Anticommuting sets for the transverse-field Ising model on an infinite decorated chain of four sites per cell

Each site has a spin ½ with Pauli matrices X, Y, Z, and a string is a product of these. H is the sum of h over all shifts of the site numbers by multiples of 4. Enclose the ground-state energy per cell, e₀, for
  (a) h = −3Z₁Z₂ − 3Z₁Z₆ − 3Z₂Z₃ − 3Z₂Z₄ − 3Z₃Z₅ − 4X₁ − 4X₂ − 4X₃ − 4X₄
  (b) h = 4Z₁Z₂ + 3Z₁Z₆ + 3Z₂Z₃ + 2Z₂Z₄ + 2Z₃Z₅ − 5X₁ − X₂ − X₃ − 4X₄
  (c) h = 2Z₁Z₂ − 3Z₁Z₆ + Z₂Z₃ + 2Z₂Z₄ + 2Z₃Z₅ − X₁ − X₂ − 5X₃ − 5X₄

Bounds are rounded outwards (lower ones down, upper ones up). Percentages come from the rounded numbers as printed.

(a) Giving each term its own lowest eigenvalue, e₀ ≥ −31. After averaging the state over shifts, a string and its shifts have the same mean. These terms anticommute:
  Z₁Z₂ with X₁, X₂
  Z₁Z₆ with X₁, X₆
  Z₂Z₃ with X₂, X₃
  Z₂Z₄ with X₂, X₄
  Z₃Z₅ with X₃, X₅
A sum Σ aP of mutually anticommuting strings squares to Σ a², so it is at least −√(Σ a²). Splitting the terms into such groups,
  −4X₁ − 3Z₁Z₂ ≥ −√(16 + 9) = −5
  −4X₂ − 3Z₂Z₃ ≥ −√(16 + 9) = −5
  −4X₃ − 3Z₃Z₅ ≥ −√(16 + 9) = −5
  −4X₄ − 3Z₂Z₄ ≥ −√(16 + 9) = −5
  −3Z₁Z₆ ≥ −3
and e₀ ≥ −23.

Putting a = ⟨P⟩ gives Σ⟨P⟩² ≤ 1 on any such set. These inequalities can be added with weights, even where the sets overlap. The weighted sets
  1 × {Z₁Z₂, X₁}
  2 × {Z₁Z₂, X₂}
  2 × {Z₂Z₃, X₂}
  1 × {Z₂Z₃, X₃}
  4 × {Z₂Z₄, X₄}
  3 × {Z₃Z₅, X₃}
  3 × {Z₁Z₆, X₁}
add up to 3⟨Z₁Z₂⟩² + 3⟨Z₁Z₆⟩² + 3⟨Z₂Z₃⟩² + 4⟨Z₂Z₄⟩² + 3⟨Z₃Z₅⟩² + 4⟨X₁⟩² + 4⟨X₂⟩² + 4⟨X₃⟩² + 4⟨X₄⟩² ≤ 16. By Cauchy–Schwarz, with each squared coupling divided by its coefficient in that sum,
  ⟨h⟩² ≤ 16·(9/3 + 9/3 + 9/3 + 9/4 + 9/3 + 16/4 + 16/4 + 16/4 + 16/4) = 484,
so e₀ ≥ −22.

For an upper bound, take these blocks side by side (unnormalized, with Z = 1 on ↑), repeated every four sites:
  4|↑⟩ + |↓⟩ on site 1, with ⟨X₁⟩ = 8/17, ⟨Z₁⟩ = 15/17
  5|↑⟩ + |↓⟩ on site 2, with ⟨X₂⟩ = 5/13, ⟨Z₂⟩ = 12/13
  3|↑⟩ + |↓⟩ on site 3, with ⟨X₃⟩ = 3/5, ⟨Z₃⟩ = 4/5
  2|↑⟩ + |↓⟩ on site 4, with ⟨X₄⟩ = 4/5, ⟨Z₄⟩ = 3/5
A term's mean is the product of its parts' means in the blocks. This gives ⟨h⟩ = −3·(15/17)·(12/13) − 3·(15/17)·(12/13) − 3·(12/13)·(4/5) − 3·(12/13)·(3/5) − 3·(4/5)·(15/17) − 4·(8/17) − 4·(5/13) − 4·(3/5) − 4·(4/5) ≤ −19.9022.

Hence −22 ≤ e₀ ≤ −19.9022, a gap of 11% of the trial energy's depth below the spectrum's mean (at 0). A ring of 12 sites gives −20.081 (uncertified).

(b) Term by term, e₀ ≥ −25. Grouping the terms,
  −5X₁ + 4Z₁Z₂ ≥ −√(25 + 16) = −√41
  −X₃ + 3Z₂Z₃ ≥ −√(1 + 9) = −√10
  −4X₄ + 2Z₂Z₄ ≥ −√(16 + 4) = −2√5
  −X₆ + 3Z₁Z₆ ≥ −√(1 + 9) = −√10
  2Z₃Z₅ ≥ −2
and e₀ ≥ −2 − 2√5 − 2√10 − √41 ≥ −19.1999.

The weighted sets
  8 × {Z₁Z₂, X₁}
  3 × {Z₂Z₃, X₂}
  3 × {Z₂Z₃, X₃}
  8 × {Z₂Z₄, X₄}
  1 × {Z₃Z₅, X₃}
  3 × {Z₃Z₅, X₅}
  6 × {Z₁Z₆, X₁}
add up to 8⟨Z₁Z₂⟩² + 6⟨Z₁Z₆⟩² + 6⟨Z₂Z₃⟩² + 8⟨Z₂Z₄⟩² + 4⟨Z₃Z₅⟩² + 17⟨X₁⟩² + 3⟨X₂⟩² + 4⟨X₃⟩² + 8⟨X₄⟩² ≤ 32. By Cauchy–Schwarz,
  ⟨h⟩² ≤ 32·(16/8 + 9/6 + 9/6 + 4/8 + 4/4 + 25/17 + 1/3 + 1/4 + 16/8) = 17224/51,
so e₀ ≥ −18.3774.

For an upper bound, take these blocks side by side, repeated every four sites:
  5|↑↓⟩ + 2|↓↓⟩ on sites 1 and 2, with ⟨X₁⟩ = 20/29, ⟨Z₁⟩ = 21/29, ⟨X₂⟩ = 0, ⟨Z₂⟩ = −1, ⟨Z₁Z₂⟩ = −21/29
  3|↑⟩ + |↓⟩ on site 3, with ⟨X₃⟩ = 3/5, ⟨Z₃⟩ = 4/5
  3|↑⟩ + 2|↓⟩ on site 4, with ⟨X₄⟩ = 12/13, ⟨Z₄⟩ = 5/13
This gives ⟨h⟩ = 4·(−21/29) + 3·(21/29)·(−1) + 3·(−1)·(4/5) + 2·(−1)·(5/13) + 2·(4/5)·(21/29) − 5·(20/29) − 3/5 − 4·(12/13) ≤ −14.8201.

Hence −18.3774 ≤ e₀ ≤ −14.8201, a gap of 24% of the trial energy's depth below the spectrum's mean (at 0). A ring of 12 sites gives −15.079.

(c) Term by term, e₀ ≥ −22. Grouping the terms,
  −X₁ + 2Z₁Z₂ ≥ −√(1 + 4) = −√5
  −5X₃ + 2Z₃Z₅ ≥ −√(25 + 4) = −√29
  −5X₄ + 2Z₂Z₄ ≥ −√(25 + 4) = −√29
  −X₆ − 3Z₁Z₆ ≥ −√(1 + 9) = −√10
  Z₂Z₃ ≥ −1
and e₀ ≥ −1 − √5 − √10 − 2√29 ≥ −17.1687.

The weighted sets
  3 × {Z₁Z₂, X₂}
  3 × {Z₂Z₃, X₃}
  8 × {Z₂Z₄, X₄}
  6 × {Z₃Z₅, X₃}
  4 × {Z₁Z₆, X₁}
  1 × {Z₁Z₆, X₆}
add up to 3⟨Z₁Z₂⟩² + 5⟨Z₁Z₆⟩² + 3⟨Z₂Z₃⟩² + 8⟨Z₂Z₄⟩² + 6⟨Z₃Z₅⟩² + 4⟨X₁⟩² + 4⟨X₂⟩² + 9⟨X₃⟩² + 8⟨X₄⟩² ≤ 25. By Cauchy–Schwarz,
  ⟨h⟩² ≤ 25·(4/3 + 9/5 + 1/3 + 4/8 + 4/6 + 1/4 + 1/4 + 25/9 + 25/8) = 19865/72,
so e₀ ≥ −16.6104.

For an upper bound, start from the state with X₁ = X₂ = X₃ = X₄ = 1, repeated every four sites. With c = cos θ and s = sin θ, U = exp(iθG/2) has U†PU = cP + i·sPG if P anticommutes with G. Apply U, with all its repeats, in turn for
  G = Y₁Z₆, c₁ = 3/5, s₁ = 4/5
  G = Y₃Z₅, c₂ = 12/13, s₂ = −5/13
  G = Z₂Y₄, c₃ = 12/13, s₃ = −5/13
Only products of the fixed strings have nonzero means in the starting state, so ⟨Z₁Z₂⟩ = ⟨Z₂Z₃⟩ = 0, ⟨Z₁Z₆⟩ = s₁ = 4/5, ⟨Z₂Z₄⟩ = s₃ = −5/13, ⟨Z₃Z₅⟩ = s₂ = −5/13, ⟨X₁⟩ = c₁c₂ = 36/65, ⟨X₂⟩ = c₁c₃ = 36/65, ⟨X₃⟩ = c₂ = 12/13, ⟨X₄⟩ = c₃ = 12/13. This gives ⟨h⟩ = −3·(4/5) + 2·(−5/13) + 2·(−5/13) − 36/65 − 36/65 − 5·(12/13) − 5·(12/13) = −928/65 ≤ −14.2769.

Hence −16.6104 ≤ e₀ ≤ −14.2769, a gap of 16% of the trial energy's depth below the spectrum's mean (at 0). A ring of 12 sites gives −15.023.